Freezing one spin at a time: a lower bound for a C₁₄H₁₂ dication with two hexagons in the Hubbard model

The neutral parent is C₁₄H₁₂, with the SMILES C=C1C=CC(=C2C=CC(=C)C=C2)C=C1. Its 14 carbons, numbered in that order, have one π orbital each, and the 15 bonds are 1–2–…–10, 11–12, 13–14, 2–14, 5–13, 6–12 and 9–11. The Hamiltonian is H = −t Σ hᵢⱼ + U Σ nᵢ↑nᵢ↓, where hᵢⱼ = Σσ (c†ᵢσ cⱼσ + h.c.) hops along a bond. Here t = 1 and U = 2, so energies are in units of t.

We bound E₀, the lowest energy of this finite lattice model with 12 π electrons, from below using only 14×14 matrices.

Bounds are rounded outwards (lower ones down, upper ones up), unless marked “about”. Gaps and percentages come from the printed numbers.

The Hückel levels are ±2.316, ±2.030, ±1.579, ±1 (three times) and ±0.135, so 12 free electrons close a shell below a gap of 0.865. Minimizing the one-body part and the interaction separately gives about −17.85. From above, the best determinant found gives −12.568 and a matrix-product state of bond dimension 200 gives E₀ ≤ −13.430, a correlation energy of 0.862.

Every multiplet has a state with six electrons of each spin. Write H = H↑ + H↓, where H↑ has the up spins' one-body terms and half of the interaction. The down electrons don't move in H↑ (a Falicov–Kimball model), so its minimum is found by freezing them on six atoms, raising those by 1, and filling the lowest six levels. H↓ has the same minimum. There are 3,003 patterns, in 574 symmetry classes, and all were bounded in interval arithmetic in 0.06 s. These are the lowest eight and the highest two. A bond is cut if just one of its ends holds a frozen electron.

frozen on | equivalent patterns | bonds cut | moving electrons there | energy ≥
{1, 3, 8, 10, 11, 14} | 1 | 10 | 1.35 | −7.1928
{1, 3, 6, 8, 10, 11} | 4 | 11 | 1.39 | −7.1676
{1, 3, 5, 8, 10, 11} | 4 | 11 | 1.39 | −7.1673
{1, 3, 5, 6, 8, 10} | 4 | 10 | 1.44 | −7.1336
{1, 4, 6, 8, 10, 11} | 4 | 11 | 1.40 | −7.1330
{1, 5, 6, 8, 10, 11} | 2 | 10 | 1.43 | −7.1325
{1, 4, 8, 10, 11, 13} | 2 | 10 | 1.38 | −7.1224
{1, 3, 8, 10, 11, 13} | 4 | 10 | 1.43 | −7.1217
{2, 6, 7, 8, 11, 12} | 2 | 6 | not unique | −6.3467
{6, 7, 8, 9, 11, 12} | 2 | 2 | not unique | −6.3132

With {1, 3, 8, 10, 11, 14} frozen, the filled levels are −2.176, −1.660, −1.266, −0.855 and −0.618 (twice), and the next is 0.518. Before rounding, the filled levels add up to the table's first energy, so E₀ ≥ 2×(−7.1928) = −14.3856. That closes 78% of the distance from −17.85 to the upper bound and leaves 111% of the correlation energy.

Nothing yet makes the frozen and the moving electrons share one density, as the two spins do at Sᶻ = 0 in any multiplet. Adding Σ wᵢ(nᵢ↑ − nᵢ↓) to H↑ and subtracting it from H↓ leaves H unchanged, and keeps the halves mirror images. A moving electron now pays wᵢ and a frozen one −wᵢ. The table gives mean densities per spin and atom for the pattern above, each rounded on its own, and tuned values of w, with w₁ = 0.

equivalent atoms | frozen | moving | trial state | w
1, 10 | 1 | 0.13 | 0.33 | 0
2, 9 | 0 | 0.63 | 0.45 | 0.23
3, 8, 11, 14 | 1 | 0.27 | 0.43 | 0.17
4, 7, 12, 13 | 0 | 0.61 | 0.46 | 0.2
5, 6 | 0 | 0.47 | 0.42 | 0.17

lowest patterns now | bonds cut | filled levels' sum ≥ | Σw over the pattern | energy ≥
{2, 3, 5, 7, 9, 12} | 13 | −5.6248 | 1.2 | −6.8248
{2, 5, 7, 9, 10, 12} | 12 | −5.7935 | 1.03 | −6.8235
{2, 4, 7, 9, 11, 13} | 12 | −5.5933 | 1.23 | −6.8233
{2, 3, 7, 9, 11, 13} | 10 | −5.6229 | 1.2 | −6.8229
{2, 3, 5, 8, 11, 14} | 10 | −5.7424 | 1.08 | −6.8224
{2, 3, 5, 7, 9, 11} | 11 | −5.6524 | 1.17 | −6.8224

So E₀ ≥ 2×(−6.8248) = −13.6496, and the gap shrinks by 77%, to 25% of the correlation energy. For other U and electron numbers N the same steps give:

U | N | a lowest pattern at w = 0 | bonds cut | E₀ ≥ | with tuned w | E₀ ≤ (determinant)
−4 | 12 | {2, 4, 7, 9, 12, 13} | 14 | −33.576 | −33.221 | −30.653
0.5 | 12 | {1, 3, 8, 10, 11, 14} | 10 | −16.826 | −16.600 | −16.517
4 | 12 | {1, 3, 8, 10, 11, 14} | 10 | −12.235 | −11.319 | −8.526
8 | 12 | {1, 3, 8, 10, 11, 14} | 10 | −9.938 | −9.172 | −5.752
16 | 12 | {1, 3, 4, 8, 10, 11} | 8 | −8.388 | −7.912 | −4.574
2 | 10 | {1, 7, 8, 10, 11} | 6 | −14.313 | −13.688 | −12.461
2 | 14 | {2, 4, 6, 8, 10, 11, 13} | 15 | −12.979 | −12.979 | −11.436